An off-centre donor in a parabolic well and a perpendicular magnetic field

The confinement has ω_z = 0.1, and B = 0.2 lies along z. In effective atomic units and without spin, H = ½(p + A)² + 0.005(z − 0.5)² − 1/r, with A = (−0.1y, 0.1x, 0). Enclose E, the lowest level with L_z = m = 0, in the 3D continuum.

Bounds, including intermediate ones, are rounded outwards (lower ones down, upper ones up), and each ε up to which W ≥ 0 is proved is rounded down. Gaps and percentages come from the printed numbers.

In this sector H = H₀ − 1/r with H₀ = ½p² + 0.005ρ² + 0.005z² − 0.005z + 0.00125, where ρ² = x² + y². Its transverse frequency is 0.1. Its spectrum in the sector starts at E₀ = 0.1 + 0.5·0.1 = 0.15.

Dropping the harmonic terms leaves the Coulomb level n = 1, so E ≥ −1/2. By the diamagnetic inequality, 0.498(p + A)² − 1/r ≥ −0.5/0.996. The rest of H is at least 0.0035, so E ≥ −0.4986. Giving 0.485p² to the attraction puts its level n = 1 at −0.5/0.97. Then H₀ − 0.485p² starts at 0.15·√0.03 ≥ 0.0259. Together, E ≥ −0.4896. From above, the trial function e^(−λr) with nℓ = 1s has ⟨H⟩ = 0.5λ² − λ + 0.00125 + 0.015/λ², and λ = 1 gives E ≤ −0.4837.

To prove E ≥ ε, show that H − ε has no negative eigenvalue. For a share t of the kinetic energy, write H − ε = [t(p² + λ²)/2 − 1/r] + W. The bracket is diagonal in the Sturmians, which are Coulomb functions with the common exponent λ and ⟨1/r⟩ = 1. Its entries are tλn − 1, with n = radial nodes + ℓ + 1, so only the first few are negative. If W ≥ 0, then W ≥ WP(PWP)⁻¹PW for any projector P (Aronszajn), and with P on a few Sturmians that leaves a finite matrix. For one function φ, with w = ⟨s, Wφ⟩ on each Sturmian s, the determinant changes sign, so that one negative eigenvalue is lifted, if ⟨φ, Wφ⟩ + Σw²/(tλn − 1) < 0. Sturmians left out of a table have w = 0.

Take t = 0.8849, λ = 1.1 and ε = −0.4846. Then H₀ − 0.44245p² starts at 0.15·√0.1151 ≥ 0.050889. That is at least ε + tλ²/2 = 0.0507645, so W ≥ 0. For the single Sturmian φ with nℓ = 1s,
  Wφ = [0.12661/r − 0.11915 + 0.005ρ² + 0.005z² − 0.005z]φ.
The table has each operator's element between s and φ at λ = 1. By scaling, w is their sum with the weights −0.11915/1.1 ≈ −0.10832, 0.005/1.1³ ≈ 0.0037566, 0.005/1.1³ ≈ 0.0037566 and −0.005/1.1² ≈ −0.0041322, plus 0.12661 for s = φ.
s (nℓ) | overlap | ρ² | z² | z | w | tλn − 1 | w²/(tλn − 1)
1s | 1 | 2 | 1 | 0 | 0.02956 | −0.02661 | −0.03284
2s | −√2/2 | −3√2 | −3√2/2 | 0 | 0.05269 | 0.94678 | 0.002932
2p | 0 | 0 | 0 | √2 | −0.005844 | 0.94678 | 3.6e-5
3s | 0 | 2√3 | √3 | 0 | 0.01952 | 1.92017 | 2.0e-4
3p | 0 | 0 | 0 | −√2/2 | 0.002922 | 1.92017 | 4.4e-6
3d | 0 | −√6 | √6 | 0 | 0 | 1.92017 | 0
4s | 0 | −1 | −1/2 | 0 | −0.005635 | 2.89356 | 1.1e-5
4d | 0 | 1 | −1 | 0 | 0 | 2.89356 | 0
The last column and ⟨φ, Wφ⟩ = 0.02956 add up to −9.7e-5 < 0. That lifts the bracket's only negative entry, so E ≥ −0.4846.

Now P takes all Sturmians with n ≤ N. The upper bound is Rayleigh–Ritz's in the same shells, with its own λ, and both are checked in interval arithmetic.
N | functions | λ | t | lower | upper | gap/binding | seconds, given λ
1 | 1 | 1.1 | 0.8849 | −0.484518 | −0.48375 | 0.0012 | 0.02
2 | 3 | 0.9 | 0.99997 | −0.4844783 | −0.484453 | 4.0e-5 | 0.02
3 | 6 | 1 | 0.993 | −0.48447545 | −0.4844735 | 3.1e-6 | 0.03
5 | 15 | 1 | 0.993 | −0.484475118 | −0.484475084 | 5.4e-8 | 0.01
The binding energy obeys 0.634475084 ≤ E₀ − E ≤ 0.634475118, and relative gaps use its lower end. The earlier lower bounds fall short of the best upper one by 2.4% (free atom), 2.2% (diamagnetic inequality), 0.81% (shared kinetic energy) and 0.020% (one-function projection).

Perturbation theory from −1/2 adds 0.01625 at first order, and −8.063e-4 (ℓ = 0) and −5.625e-5 (ℓ = 1) at second order. Its total, −0.484613, is below the best lower bound by 0.022% of the binding energy.

At N = 2 and λ = 0.9, a small t leaves more Sturmians with tλn < 1, and a large t makes W ≥ 0 fail sooner:
t | 1/(tλ) | W ≥ 0 is proved up to ε = | lower
0.1 | 11.1 | 0.1018 | none found
0.2 | 5.56 | 0.0531 | none found
0.5 | 2.22 | −0.0965 | −0.484574
0.99997 | 1.11 | −0.4042 | −0.4844783
0.99998 | 1.11 | −0.4044 | −0.4844783

The best Ritz function's moments (uncertified), with the first trial's in brackets, are ⟨1/r⟩ ≈ 1.03 (1.00), ⟨ρ²⟩ ≈ 1.83 (2.00), ⟨z²⟩ ≈ 0.917 (1.00) and ⟨z⟩ ≈ 0.0184 (0). The weights of ℓ = 0 and 1 are 0.999903 and 9.7e-5.

Other levels, bounded the same way:
sector | level | lower | upper | level − E ≥ | ≤
m = −1 | 1 | −0.13373 | −0.13371 | 0.35074 | 0.35077
m = −2 | 1 | −0.05748 | −0.05746 | 0.42699 | 0.42702
m = −3 | 1 | −0.02199 | −0.02198 | 0.46248 | 0.46250

Varying the offset, which leaves E₀ the same:
offset | binding at least | at most
0.05 | 0.63566 | 0.63567
0.3 | 0.63524 | 0.63525
0.5 | 0.63447 | 0.63448
0.65 | 0.63364 | 0.63365